Stability against breakup of a negative biexciton with hole masses 5 and 1 and electron masses 1.5, 1.5 and 1

Five point charges move in continuous three-dimensional space, with H = Σ pᵢ²/2mᵢ + Σᵢ<ⱼ qᵢqⱼ/rᵢⱼ and ħ = 1. Particles 1 to 5 have charges +1, −1, −1, +1, −1 and masses 5, 1.5, 1.5, 1, 1. E is the bottom of the spectrum, at zero total momentum, with identical particles symmetric in space. Labels such as 12 name groups of particles. Is there a bound state, and by how much?

All bounds are rounded outwards (lower ones down, upper ones up). Percentages come from the printed numbers and, except the first trial function's, are rounded down.

By the HVZ theorem the continuum starts at the lowest breakup into two fragments. A trial energy proves binding only against lower bounds on those. A fragment with no attraction counts as 0, and a pair with attraction −g/r and ν = 1/mᵢ + 1/mⱼ has −g²/(2ν). Triples are bounded below by a verified local energy (Barta) or by their pairs, and quadruples by a splitting into triples. Upper bounds come from Gaussians or from their own breakups. Rounded outwards:
12, 13: g = 1, ν = 13/15, energy [−0.57693, −0.57692]
15: g = 1, ν = 1.2, energy [−0.41667, −0.41666]
24, 34: g = 1, ν = 5/3, energy −0.3
45: g = 1, ν = 2, energy −0.25
123: [−0.60697, −0.60347], at least 4.6% below its pair 12
124, 134: [−0.57775, −0.57692], not shown to be below its pair 12
125, 135: [−0.57788, −0.57692], not shown to be below its pair 12
145: [−0.41761, −0.41666], not shown to be below its pair 15
234: [−0.31745, −0.31588], at least 5.2% below its pair 24
245, 345: [−0.30165, −0.30022], at least 0.073% below its pair 24
1234: [−1.02652, −0.90893]
1235: [−0.78721, −0.60347]
1245, 1345: [−0.91402, −0.82733]
2345: [−0.42722, −0.31588]

The breakups, up to symmetry, are:
fragments | their charges | energy
1234 + 5 | 0, −1 | [−1.02652, −0.90893]
245 + 13 | −1, 0 | [−0.87858, −0.87714]
125 + 34 | −1, 0 | [−0.87788, −0.87692]
123 + 45 | −1, 0 | [−0.85697, −0.85347]
1245 + 3 | 0, −1 | [−0.91402, −0.82733]
234 + 15 | −1, 0 | [−0.73412, −0.73254]
1235 + 4 | −2, +1 | [−0.78721, −0.60347]
124 + 35 | +1, −2 | [−0.57775, −0.57692]
145 + 23 | +1, −2 | [−0.41761, −0.41666]
2345 + 1 | −2, +1 | [−0.42722, −0.31588]
235 + 14 | −3, +2 | 0
The threshold is in [−1.02652, −0.90893].

A first trial function is exp(−Σ aᵢⱼrᵢⱼ²), with a₁₂ = a₁₃ = 0.17, a₁₅ = 0.0013, a₂₄ = a₃₄ = 0.042, a₄₅ = 4.8×10⁻⁴ and the rest zero. Its kinetic energy is (3/2)Σaν ≈ (3/2)(2 × 0.17 × 13/15 + 0.0013 × 1.2 + 2 × 0.042 × 5/3 + 4.8×10⁻⁴ × 2) ≈ 0.656. Each ⟨1/r⟩ is √(8/(πΩ)), where Ω is the pair's resistance in a network of conductances aᵢⱼ: Ω₁₂ = Ω₁₃ = 5.297, Ω₁₄ = 14.77, Ω₁₅ = 562.9, Ω₂₃ = 9.434, Ω₂₄ = Ω₃₄ = 14.21, Ω₂₅ = Ω₃₅ = 566.6, Ω₄₅ = 569.7. The potential energy is −2 × 0.6934 + 0.4152 − 0.06726 + 0.5195 − 2 × 0.4233 + 2 × 0.06704 − 0.06686 ≈ −1.299. The total, about −0.643, is 37% short of −1.02652.

Sums of such Gaussians, symmetrized and with every aᵢⱼ locally optimized as a random search adds terms, under a growing cap on their widths, give in ball arithmetic the upper bounds U. Margins are relative, and rounded down.
Gaussians | U | margin below −1.02652 | below −0.90893 (no proof) | seconds
1 | −0.748 | −27.2% | −17.8% | 0.05
4 | −0.866 | −15.7% | −4.73% | 0.2
12 | −0.899 | −12.5% | −1.10% | 0.8
35 | −0.90780 | −11.6% | −0.125% | 1.7
100 | −0.91765 | −10.7% | 0.959% | 4.4
300 | −0.91939 | −10.5% | 1.15% | 24

The best U is 0.010 below the fragments' own upper bound, but two upper bounds prove nothing. Binding stays unproved until 1234 + 5 can be shown to lie above −0.91939. A separate splitting of H into triples gives E ≥ −1.4205, so the binding energy is at most 0.512.

In the last trial state (⟨1/r⟩ is rounded so as to raise the energy, and ⟨r⟩ is uncertified):
pairs | qᵢqⱼ | ⟨1/r⟩ | ⟨r⟩ | ⟨r⟩ of the pair alone
12, 13 | −1 | 0.78095 | 2.28 | 1.30
14 | +1 | 0.36469 | 3.59 | –
15 | −1 | 0.26945 | 6.12 | 1.80
23 | +1 | 0.38463 | 3.47 | –
24, 34 | −1 | 0.44743 | 3.37 | 2.50
25, 35 | +1 | 0.21519 | 6.53 | –
45 | −1 | 0.29225 | 5.89 | 3.00